Which solvable potential comes closest to a sum of two powers in two dimensions?

In the continuum in two dimensions, H = −∇² + V(r) (ħ = 1, mass ½), with V(r) = √r − 0.2/√r. With n radial nodes, bound the levels (n = 0, |m| = 1), (n = 1, m = 0), (n = 0, |m| = 2) and (n = 1, |m| = 1) by pointwise comparison with solvable potentials. Errors, in brackets, are relative to the kinetic energy.

Bounds are rounded outwards (lower ones down, upper ones up). Errors and the gap come from the printed numbers.

Let U be V plus the centrifugal term. If U − W ≥ c everywhere, min–max puts each level above c plus W's level, and U − W ≤ c puts it below. Each c is proved in interval arithmetic, for rounded parameters. Only some of the forms tried are listed. On each side the last is the best, leaving aside any that barely improves on a simpler one. Errors are measured from the middle of the node count's interval.

For n = 0, |m| = 1, U = √r − 0.2/√r + 0.75/r², and a validated node count gives 1.9595 < E < 1.9596, with a kinetic energy near 0.443.
- The Coulomb form, W = s(s − 1)/r² − b/r, has the level −b²/(2n + 2s)². With s = 1.5 and b = 1.92: W = 0.75/r² − 1.92/r and U − W ≥ 2.2194, tightest at r ≈ 2.3. Adding −(1.92/3)² ≈ −0.4096 gives E ≥ 1.809 (34%).
- The Pöschl–Teller form, W = α²s(s − 1)/sinh²(αr) − α²b(b + 1) sech²(αr), has the level −α²(b − s − 2n)² if b > s + 2n. With α = 0.27, s = 1.34 and b = 4.07: W = 0.03321324/sinh²(0.27r) − 1.50428421 sech²(0.27r) and U − W ≥ 2.4828, tightest at r ≈ 1.3 and 3.7. Adding −(0.27·2.73)² ≈ −0.5433 gives E ≥ 1.939 (4.6%).
- From below, the search found no gain from moving s away from 1.5 in the Coulomb form.
- The oscillator form, W = s(s − 1)/r² + b²r², has the level b(4n + 2s + 1). With s = 1.5 and b = 0.228: W = 0.75/r² + 0.051984r² and U − W ≤ 1.1488, tightest at r ≈ 3.0. Adding 0.228·4 ≈ 0.9120 gives E ≤ 2.061 (23%).
- The trigonometric Rosen–Morse form, W = s(s − 1)α²/sin²(αr) − bα cot(αr), has the level −b²/(2n + 2s)² + α²(n + s)² inside a wall at π/α. With α = 0.35, s = 1.91 and b = 2.17: W = 0.21291725/sin²(0.35r) − 0.7595 cot(0.35r) and U − W ≤ 1.8595, tightest at r ≈ 1.4 and 3.8. Adding 0.6685² − (2.17/3.82)² ≈ 0.1242 gives E ≤ 1.984 (5.5%).
- From above, the search found no gain from moving s away from 1.5 in the oscillator form.
The gap is 10%. This is how far the two best curves lie from U:
r | 0.9 | 1.7 | 2.7 | 4 | 5.5
probability inside r | 2% | 16% | 50% | 85% | 98%
Pöschl–Teller, below | 0.0483 | 0.0072 | 0.0105 | 0.0023 | 0.0737
trigonometric Rosen–Morse, above | 0.0831 | 0.0051 | 0.0104 | 0.0009 | 0.0977

For n = 1, m = 0, U = √r − 0.2/√r − 0.25/r², and a validated node count gives 2.2604 < E < 2.2605, with a kinetic energy near 0.501.
- Coulomb, with s = 0.5 and b = 1.94: W = −0.25/r² − 1.94/r and U − W ≥ 2.228, tightest at r ≈ 2.3. Adding −(1.94/3)² ≈ −0.4182 gives E ≥ 1.809 (90%).
- Oscillator, with s = 0.5 and b = 0.177: W = −0.25/r² + 0.031329r² and U − W ≤ 1.3995, tightest at r ≈ 4.1. Adding 0.177·6 ≈ 1.0620 gives E ≤ 2.462 (40%).
- Trigonometric Rosen–Morse, with α = 0.36, s = 1.14 and b = 1.59: W = 0.02068416/sin²(0.36r) − 0.5724 cot(0.36r) and U − W ≤ 1.9833, tightest at r ≈ 0.64 and 5.2. Adding 0.7704² − (1.59/4.28)² ≈ 0.4555 gives E ≤ 2.439 (36%).

For n = 0, |m| = 2, U = √r − 0.2/√r + 3.75/r², and a validated node count gives 2.38451 < E < 2.38452, with a kinetic energy near 0.519.
- Coulomb, with s = 2.5 and b = 3.55: W = 3.75/r² − 3.55/r and U − W ≥ 2.7779, tightest at r ≈ 3.6. Adding −(3.55/5)² ≈ −0.5041 gives E ≥ 2.273 (21%).
- Pöschl–Teller, with α = 0.18, s = 2.24 and b = 6.78: W = 0.08999424/sinh²(0.18r) − 1.70904816 sech²(0.18r) and U − W ≥ 3.04335, tightest at r ≈ 2.4 and 4.9. Adding −(0.18·4.54)² ≈ −0.66782 gives E ≥ 2.3755 (1.7%).
- Oscillator, with s = 2.5 and b = 0.178: W = 3.75/r² + 0.031684r² and U − W ≤ 1.3935, tightest at r ≈ 4.1. Adding 0.178·6 ≈ 1.0680 gives E ≤ 2.462 (15%).
- Trigonometric Rosen–Morse, with α = 0.23, s = 3.17 and b = 4.11: W = 0.36389381/sin²(0.23r) − 0.9453 cot(0.23r) and U − W ≤ 2.28302, tightest at r ≈ 2.5 and 5.1. Adding 0.7291² − (4.11/6.34)² ≈ 0.11134 gives E ≤ 2.3944 (1.9%).

For n = 1, |m| = 1, U = √r − 0.2/√r + 0.75/r², and a validated node count gives 2.6064 < E < 2.6065, with a kinetic energy near 0.562.
- Coulomb, with s = 1.5 and b = 3.53: W = 0.75/r² − 3.53/r and U − W ≥ 2.7723, tightest at r ≈ 3.6. Adding −(3.53/5)² ≈ −0.4984 gives E ≥ 2.273 (59%).
- Pöschl–Teller, with α = 0.19, s = 1.3 and b = 6.93: W = 0.014079/sinh²(0.19r) − 1.98387189 sech²(0.19r) and U − W ≥ 3.0495, tightest at r ≈ 1.3 and 6.0. Adding −(0.19·3.63)² ≈ −0.4757 gives E ≥ 2.573 (6.0%).
- Oscillator, with s = 1.5 and b = 0.149: W = 0.75/r² + 0.022201r² and U − W ≤ 1.5925, tightest at r ≈ 5.1. Adding 0.149·8 ≈ 1.1920 gives E ≤ 2.785 (32%).
- Trigonometric Rosen–Morse, with α = 0.25, s = 2.13 and b = 3.18: W = 0.15043125/sin²(0.25r) − 0.795 cot(0.25r) and U − W ≤ 2.2955, tightest at r ≈ 1.4 and 6.3. Adding 0.7825² − (3.18/6.26)² ≈ 0.3543 gives E ≤ 2.650 (7.7%).

By these comparisons, the step from (n = 0, |m| = 1) up to (n = 1, m = 0) is between −0.18 and 0.50, which leaves their order open.